Stability against breakup of a negative biexciton with hole masses 10 and 3 and electron masses 1.5, 1 and 1 in a plane

Five point charges move in a continuous plane, with H = Σ pᵢ²/2mᵢ + Σᵢ<ⱼ qᵢqⱼ/rᵢⱼ and ħ = 1. Particles 1 to 5 have charges +1, +1, −1, −1, −1 and masses 10, 3, 1.5, 1, 1. E is the bottom of the spectrum, at zero total momentum, with identical particles symmetric in space. Labels such as 13 name groups of particles. Is there a bound state, and by how much?

All bounds are rounded outwards (lower ones down, upper ones up). Percentages come from the printed numbers and, except the first trial function's, are rounded down.

By the HVZ theorem the continuum starts at the lowest breakup into two fragments. A trial energy proves binding only against lower bounds on those. A fragment with no attraction counts as 0, and a pair with attraction −g/r and ν = 1/mᵢ + 1/mⱼ has −2g²/ν. Triples are bounded below by a verified local energy (Barta) or by their pairs, and quadruples by a splitting into triples. Upper bounds come from Gaussians or from their own breakups. Rounded outwards:
13: g = 1, ν = 23/30, energy [−2.6087, −2.6086]
14, 15: g = 1, ν = 1.1, energy [−1.8182, −1.8181]
23: g = 1, ν = 1, energy −2
24, 25: g = 1, ν = 4/3, energy −1.5
123: [−2.7634, −2.7412], at least 5.0% below its pair 13
124, 125: [−1.9932, −1.9757], at least 8.6% below its pair 14
134, 135: [−2.6498, −2.6369], at least 1.0% below its pair 13
145: [−2.0426, −2.0295], at least 11% below its pair 14
234, 235: [−2.0496, −2.0384], at least 1.9% below its pair 23
245: [−1.6876, −1.6706], at least 11% below its pair 24
1234, 1235: [−5.4342, −4.4631]
1245: [−4.7279, −3.7526]
1345: [−3.1331, −2.6369]
2345: [−2.5073, −2.0384]

The breakups, up to symmetry, are:
fragments | their charges | energy
1234 + 5 | 0, −1 | [−5.4342, −4.4631]
245 + 13 | −1, 0 | [−4.2963, −4.2792]
134 + 25 | −1, 0 | [−4.1498, −4.1369]
145 + 23 | −1, 0 | [−4.0426, −4.0295]
234 + 15 | −1, 0 | [−3.8678, −3.8565]
1245 + 3 | 0, −1 | [−4.7279, −3.7526]
123 + 45 | +1, −2 | [−2.7634, −2.7412]
1345 + 2 | −2, +1 | [−3.1331, −2.6369]
2345 + 1 | −2, +1 | [−2.5073, −2.0384]
124 + 35 | +1, −2 | [−1.9932, −1.9757]
345 + 12 | −3, +2 | 0
The threshold is in [−5.4342, −4.4631].

A first trial function is exp(−Σ aᵢⱼrᵢⱼ²), with a₁₃ = 2.7, a₁₄ = a₁₅ = 0.0087, a₂₃ = 0.011, a₂₄ = a₂₅ = 0.36 and the rest zero. Its kinetic energy is Σaν ≈ (2.7 × 23/30 + 2 × 0.0087 × 1.1 + 0.011 × 1 + 2 × 0.36 × 4/3) ≈ 3.06. Each ⟨1/r⟩ is √(2π/Ω), where Ω is the pair's resistance in a network of conductances aᵢⱼ: Ω₁₂ = 35.78, Ω₁₃ = 0.3695, Ω₁₄ = Ω₁₅ = 36.83, Ω₂₃ = 35.86, Ω₂₄ = Ω₂₅ = 2.732, Ω₃₄ = Ω₃₅ = 36.91, Ω₄₅ = 5.424. The potential energy is 0.4191 − 4.124 − 2 × 0.4130 − 0.4186 − 2 × 1.517 + 2 × 0.4126 + 1.076 ≈ −6.08. The total, about −3.02, is 44% short of −5.4342.

Sums of such Gaussians, symmetrized and with every aᵢⱼ locally optimized as a random search adds terms, under a growing cap on their widths, give in ball arithmetic the upper bounds U. Margins are relative, and rounded down.
Gaussians | U | margin below −5.4342 | below −4.4631 (no proof) | seconds
1 | −3.32 | −39.0% | −25.7% | 0.08
4 | −4.09 | −24.8% | −8.36% | 0.4
12 | −4.56 | −16.1% | 2.17% | 1.1
35 | −4.7458 | −12.7% | 6.33% | 2.6
100 | −4.7947 | −11.8% | 7.42% | 6.3
300 | −4.8050 | −11.6% | 7.66% | 26

The best U is 0.34 below the fragments' own upper bound, but two upper bounds prove nothing. Binding stays unproved until 1234 + 5 can be shown to lie above −4.8050. A separate splitting of H into triples gives E ≥ −7.437, so the binding energy is at most 2.98.

In the last trial state (⟨1/r⟩ is rounded so as to raise the energy, and ⟨r⟩ is uncertified):
pairs | qᵢqⱼ | ⟨1/r⟩ | ⟨r⟩ | ⟨r⟩ of the pair alone
12 | +1 | 1.8738 | 0.757 | –
13 | −1 | 3.9814 | 0.542 | 0.383
14, 15 | −1 | 2.2236 | 0.959 | 0.550
23 | −1 | 2.8208 | 0.716 | 0.500
24, 25 | −1 | 2.1547 | 0.968 | 0.667
34, 35 | +1 | 1.4624 | 1.13 | –
45 | +1 | 1.1506 | 1.40 | –